Comparing four minima of two electrons on charges 1, 1, 1 and 1/2

Two electrons move in the continuum around fixed charges 1, 1, 1 and 1/2. In atomic units Ĥ has their kinetic energy and all Coulomb energies, including C/R among the centres. E(R) is the lowest level of the symmetry named:
(a) X(1), X(2), X(3) and X(4) lie on a line in that order, with spacing R, with charges (1, 1, 1, 1/2): ¹Σ⁺ (totally symmetric) of C∞v
(b) X(1), X(2), X(3) and X(4) lie on a line in that order, with spacing R, with charges (1, 1, 1/2, 1): ¹Σ⁺ (totally symmetric) of C∞v
(c) X(2), X(3) and X(4) form an equilateral triangle, at a distance R from X(1) at its centre, with charges (1/2, 1, 1, 1): ¹A₁′ of D3h
(d) X(1), X(2), X(3) and X(4) form a regular tetrahedron of edge R, with charges (1, 1, 1, 1/2): ¹A₁ of C3v
How do their minima over R compare?

Bounds are rounded outwards (lower ones down, upper ones up). Differences between minima and their percentages come from the printed bounds.

At sizes chosen from an uncertified scan of each curve, correlated Gaussians give upper bounds. Lower bounds come from Bazley's projection of the repulsion, or from Temple's inequality weighted by the inverse kinetic energy, with Bazley's bound on the next level of the same symmetry. Near each minimum:

curve | C | enclosures of E at sizes R
(a) | (1/2)/1 + 2·1/1 + (1/2)/2 + 1/2 + (1/2)/3 ≈ 3.417 | [−1.0874569, −1.0874039] at 1.945, [−1.0875481, −1.0874955] at 1.97, [−1.0874542, −1.0873972] at 2.012
(b) | 2·(1/2)/1 + 1/1 + (1/2)/2 + 1/2 + 1/3 ≈ 3.083 | [−1.004426, −1.004292] at 1.87, [−1.004736, −1.004586] at 1.93, [−1.004500, −1.004342] at 1.99
(c) | 3·(1/2)/1 + 3·1/1.732 ≈ 3.232 | [−1.035295097, −1.035294233] at 1.594, [−1.035296482, −1.035295582] at 1.6, [−1.035294905, −1.035293940] at 1.6015
(d) | 3·(1/2)/1 + 3·1/1 = 4.5 | [−1.13234650, −1.13233858] at 2.038, [−1.13236416, −1.13235514] at 2.05, [−1.13234946, −1.13234099] at 2.06

Scaling lengths by R turns R²Ĥ into a kinetic energy plus R times a fixed potential, so R²E is concave and lies above its chords. The chords through those sizes bound the minimum, and chords through further ones, which are not listed, show that E is higher in the rest of the range given. Where that range is open at one end or both, bounds without the electrons' repulsion cover what remains. A minimum over less than all R may be only local.

curve | sizes solved | range | R at the minimum | minimum | above (d)
(a) | 16 | all R | 1.945 to 2.012 | [−1.087627, −1.0874955] | [0.04472814, 0.0448717] (±0.16%)
(b) | 14 | R ≤ 7 | 1.87 to 1.99 | [−1.00487, −1.004586] | [0.12748514, 0.1277812] (±0.12%)
(c) | 17 | R ≤ 6.3 | 1.594 to 1.6015 | [−1.03529948, −1.035295582] | [0.09705566, 0.097071618] (±0.0082%)
(d) | 14 | R ≤ 38 | 2.038 to 2.06 | [−1.1323672, −1.13235514] | —

The minima are ordered (d) < (a) < (c) < (b). At R = 2.05, (d) is at least 0.04472814 below each of the others anywhere in its range. Nothing is proved about other shapes.